Bose–Hubbard model on the dimerized chain at filling 1

Each site of the infinite dimerized chain (odd and even bonds alternate) holds any number of bosons, n = b†b. A site has 1 odd bond and 1 even bond.
H = −Σ_odd K_ij − ½ Σ_even K_ij + Σ u_i, with K_ij = b_i†b_j + h.c. and u = 6n(n − 1).
Bound e, the lowest energy per site at mean density ⟨n⟩ = 1.

Bounds and percentage ranges are rounded outwards (lower ends down, upper ends up). Gaps and other percentages come from the printed numbers.

Anderson's bound writes H as a sum of overlapping cluster Hamiltonians h, each at least its lowest level. A chemical potential handles the density: replacing u by v = u − n shifts e by −1. Each h conserves N = Σ n, so small N can be diagonalized (levels at or near the minimum are rounded down, to certified floors). For the tail of large N, h is bounded by a sum of one-site floors, since ±K_ij ≤ n_i + n_j.
An odd bond has h = −K₁₂ + (2/3)(v₁ + v₂). On |1, 1⟩, |2, 0⟩ (symmetrized) it is [−4/3, −2; −2, 20/3]. For N = 0…2 the lowest levels are 0, −1.66667, −1.80547. For whole n the floor is 4n² − (17/3)n ≥ 5n − 20/3 on each end, so h ≥ 5N − 40/3, which is at least 1.666666 from N = 3 on.
An even bond has 1/2 times the h of an odd bond.
So e ≥ 1 + 1/2 × (−1.80547) + 1/2 × (−0.902735) ≥ −0.35411.

For the star of bonds around a site, let h be 0.81u − 4.56n at the centre, plus 0.18u − 0.92n − 0.5K for its odd neighbour, plus 0.01u + 0.05n − 0.25K for its even neighbour. For N = 0…5 the lowest levels are 0, −4.64052, −5.660637, −5.65666, −5.53388, −5.29332, and none is below −4.93614 from there to N = 8. For whole n the floor is 4.86n² − 10.17n ≥ 0.6n − 5.91 on the centre, 1.08n² − 2.5n ≥ 0.6n − 2.02 on one tip and 0.06n² − 0.26n ≥ 0.6n − 3.08 on one tip, so h ≥ 0.6N − 11.01, which is at least −5.61 from N = 9 on. The stars add up to H with u replaced by u − 5.43n, so e ≥ 5.43 − 5.660637 ≥ −0.23064.

Trial states bound e from above. The best Gutzwiller product of one-site states that was found has n = 1. On-site energy 0 and hopping 0 give e ≤ 0.00000. Products of clusters of 2 sites, holding all the odd bonds, give −0.16227. A pair gas starts from n = 1 everywhere, with energy 0. Exciting a bond to (|2, 0⟩ + |0, 2⟩)/√2 costs Δ = 12, with matrix element τ = 2 and 1 on odd and even bonds. Let ψ be the square root of a distribution that excites disjoint bonds with weight y² each, y = 0.16 and 0.079. As ψ ≥ 0 and no off-diagonal element of H is positive, other hops can be dropped, and a bond that is excited with probability w adds at most w(Δ − 2τ/y). The monomer–dimer recursion gives w ≥ 0.0246673 and 0.00590009. With 1/2 and 1/2 bonds per site that adds at most −0.199621, so e ≤ −0.19962. Matrix-product states of bond dimension 2, 4, 8 and 12 give −0.10608, −0.20527, −0.20528 and −0.20528.

In the table, a cluster's bonds first have equal weights within a class, each with its share of its ends. Then each u, n and bond gets its own weight. The chemical potential is optimized for every entry. Sectors up to the listed N are certified one by one, on symmetric states, which hold the lowest level by Perron–Frobenius. An asterisk means that the tail's floor is reached, so a higher N could do better. Gaps from the reweighted bounds to −0.20528 are relative to T = 0.405, the size of the hopping energy in the matrix-product state.
clusters | sites | N ≤ | states in the largest sector | e ≥ (equal) | e ≥ (reweighted) | gap | seconds
bonds | 2, 2 | 24 | 13 | −0.35411 | −0.35411 | 37% | 0.2
stars | 3 | 12 | 91 | −0.25842 | −0.22617* | 5.2% | 0.6
4 consecutive sites | 4, 4 | 12 | 231 | −0.23998 | −0.21109* | 1.4% | 1
5 consecutive sites | 5 | 19 | 8855 | −0.23125 | −0.20691* | 0.40% | 8
6 consecutive sites | 6, 6 | 23 | 49140 | −0.22606 | −0.20614* | 0.21% | 72
7 consecutive sites | 7 | 19 | 177100 | −0.22260 | −0.20880* | 0.87% | 510
8 consecutive sites | 8, 8 | 14 | 58200 | −0.22013 | −0.20637* | 0.27% | 38

For the 6 consecutive sites, leaving the weights of n, of u or of the bonds unoptimized gives −0.21629, −0.22312 or −0.21311. With all weights free, also making equivalent sites agree on every P(n) up to n = 4 gives −0.20589. Thus −0.20589 ≤ e ≤ −0.20528, and the Gutzwiller bound is too high by 50% to 51% of T.

With the hopping scaled by s, using reweighted 4 consecutive sites:
s | e ≥ | Gutzwiller e ≤ | its largest |⟨b⟩|
1/4 | −0.01305 | 0.00000 | 0
1/2 | −0.05231 | 0.00000 | 0
3/4 | −0.11816 | 0.00000 | 0
5/4 | −0.33126 | 0.00000 | 0
3/2 | −0.47847 | −0.01347 | 0.37
2 | −0.84924 | −0.24838 | 0.67
As e is concave in s, the true hopping energy at s = 1 is at least (−0.33126 + 0.20528)/0.25 = −0.50392 and at most (−0.20528 + 0.11816)/0.25 = −0.34848.